Bounds on the spread of a 12a₁ hole in H₂GeS

H₂GeS is planar (yz), with Ge–S in that order along the twofold axis z. It has Ge–H = 1.55 Å, Ge–S = 2.04 Å and ∠HGeS = 124°. Ĥ is the Coulomb Hamiltonian of 10 electrons (40 more are frozen) in 9 orbitals: 12a₁² 5b₂² 13a₁² 5b₁² 6b₂² of Hartree–Fock (RHF) in cc-pVDZ, and the 4 virtual combinations closest to the STO-3G space. Its rounded integrals define a finite-basis problem, not the continuum one. Energies are in eV, with totals counted from E(RHF) = −2474.024 Eh. The Fock levels are 12a₁ −18.93 (50% on Ge), 5b₂ −14.16 (55% on H), 13a₁ −12.29 (60% on S), 5b₁ −9.84 (74% on S), 6b₂ −9.48 (90% on S), 6b₁ 2.69 (74% on Ge), 14a₁ 6.47, 7b₂ 11.49 (58% on Ge) and 15a₁ 12.24 (58% on Ge). Percentages are uncertified weights of orbitals on sets of like atoms and, below, of vectors in excitations i → a of the RHF determinant (only the largest are listed).

ψ is the lowest of 1408 ¹A₁ states (in C₂v). An electron is suddenly removed from 12a₁. Bound the probability F(t) that the ion is left less than t above ψ, from k Lanczos steps on the normalized hole state. Their diagonal and off-diagonal elements a_k and b_k are fixed by its first 2k energy moments (ψ comes from an untimed, verified diagonalization). Bounds are rounded outwards. Widths are taken from the printed bounds; other table entries, intermediate steps and diagnostics use unrounded values.

The 12a₁ spin orbital has occupation 0.9914, and its hole spreads over 2256 ²A₁ states with mean a₁ = 18.984, against Koopmans' 18.93. The variance, b₁² = 3.359², is 15% 5b₂² → 14a₁, 10% 5b₂² → 15a₁ and 9.7% 13a₁ 5b₁ → 6b₁. By Cantelli, F(15) ≤ 3.359²/(3.359² + 3.984²) ≈ 0.416 and F(27) ≥ 8.016²/(3.359² + 8.016²) ≈ 0.850.

With a₂ = 28.110 and b₂ = 7.807, the orthonormal polynomials at t = 21 are p₁ = 2.016/3.359 = 0.6002 and p₂ = (−7.110×0.6002 − 3.359)/7.807 = −0.9769. So a line at 21 can hold at most 1/(1 + 0.6002² + 0.9769²) ≈ 0.433. It does so when the Lanczos matrix is extended to 3×3 with the diagonal element 21 − 7.807×0.6002/(−0.9769) ≈ 25.8, which gives the rounded weights 0.5432 at 16.6, 0.4321 at 21 and 0.0247 at 35.2. By the Chebyshev–Markov–Stieltjes inequalities, its weight below t, without and with that line, encloses the true one: F(21) is in [0.543, 0.976]. No gap is needed.

The chain goes on with (a, b) = (39.3, 11.7), (40.9, 18.2), …, and 32 steps take 170 ms. The table bounds F(t), and its last row the most that any cell of a fine partition of the energy axis can hold:
t | k = 1 | k = 2 | k = 4 | k = 8 | k = 16 | k = 32
15 | [0, 0.416] | [0, 0.207] | [0, 0.059] | [0, 0.041] | [0.001, 0.007] | [0.001, 0.002]
17 | [0, 0.742] | [0, 0.660] | [0, 0.580] | [0, 0.546] | [0.001, 0.500] | [0.202, 0.334]
18 | [0, 0.922] | [0, 0.919] | [0.081, 0.864] | [0.124, 0.847] | [0.351, 0.751] | [0.504, 0.672]
19 | [0, 1] | [0.118, 0.960] | [0.423, 0.890] | [0.478, 0.875] | [0.541, 0.856] | [0.630, 0.811]
20 | [0.083, 1] | [0.360, 0.969] | [0.595, 0.911] | [0.647, 0.892] | [0.710, 0.873] | [0.772, 0.854]
21 | [0.264, 1] | [0.543, 0.976] | [0.677, 0.932] | [0.725, 0.908] | [0.793, 0.882] | [0.826, 0.872]
23 | [0.588, 1] | [0.729, 0.987] | [0.759, 0.973] | [0.796, 0.948] | [0.840, 0.910] | [0.864, 0.882]
27 | [0.850, 1] | [0.861, 1] | [0.886, 0.997] | [0.899, 0.994] | [0.918, 0.990] | [0.946, 0.983]
any one line | ≤ 1 | ≤ 0.94 | ≤ 0.84 | ≤ 0.79 | ≤ 0.62 | ≤ 0.35

Diagonalization (uncertified) finds the main lines 0.28 at 16.80 (26% 12a₁ hole), 0.33 at 17.61 (30% 12a₁ hole), 0.17 at 18.89 (44% 13a₁ 5b₁ → 6b₁) and 0.058 at 20.27 (29% 5b₂ 6b₂ → 14a₁). The widest interval left, at t = 19, is 0.11 eV from the line at 18.89. At k = 32, the moments prove that no state of the ion holds half of the 12a₁ hole, so the orbital picture fails for it.

For each hole, the same bounds on F at a window's two ends bound the weight in it:
hole | occupation | a₁ | b₁ | k | heaviest Ritz line | window | weight in it
12a₁ | 0.991 | 18.98 | 3.36 | 32 | 0.334 at 17.61 | 16 to 20 | [0.770, 0.853]
5b₂ | 0.986 | 14.26 | 4.08 | 32 | 0.880 at 13.00 | 11 to 15 | [0.879, 0.881]
13a₁ | 0.986 | 12.84 | 3.73 | 32 | 0.939 at 11.97 | 10 to 14 | [0.938, 0.940]
5b₁ | 0.974 | 10.43 | 2.95 | 32 | 0.942 at 9.77 | 8 to 12 | [0.941, 0.943]
6b₂ | 0.995 | 9.92 | 3.85 | 32 | 0.920 at 8.89 | 7 to 11 | [0.919, 0.920]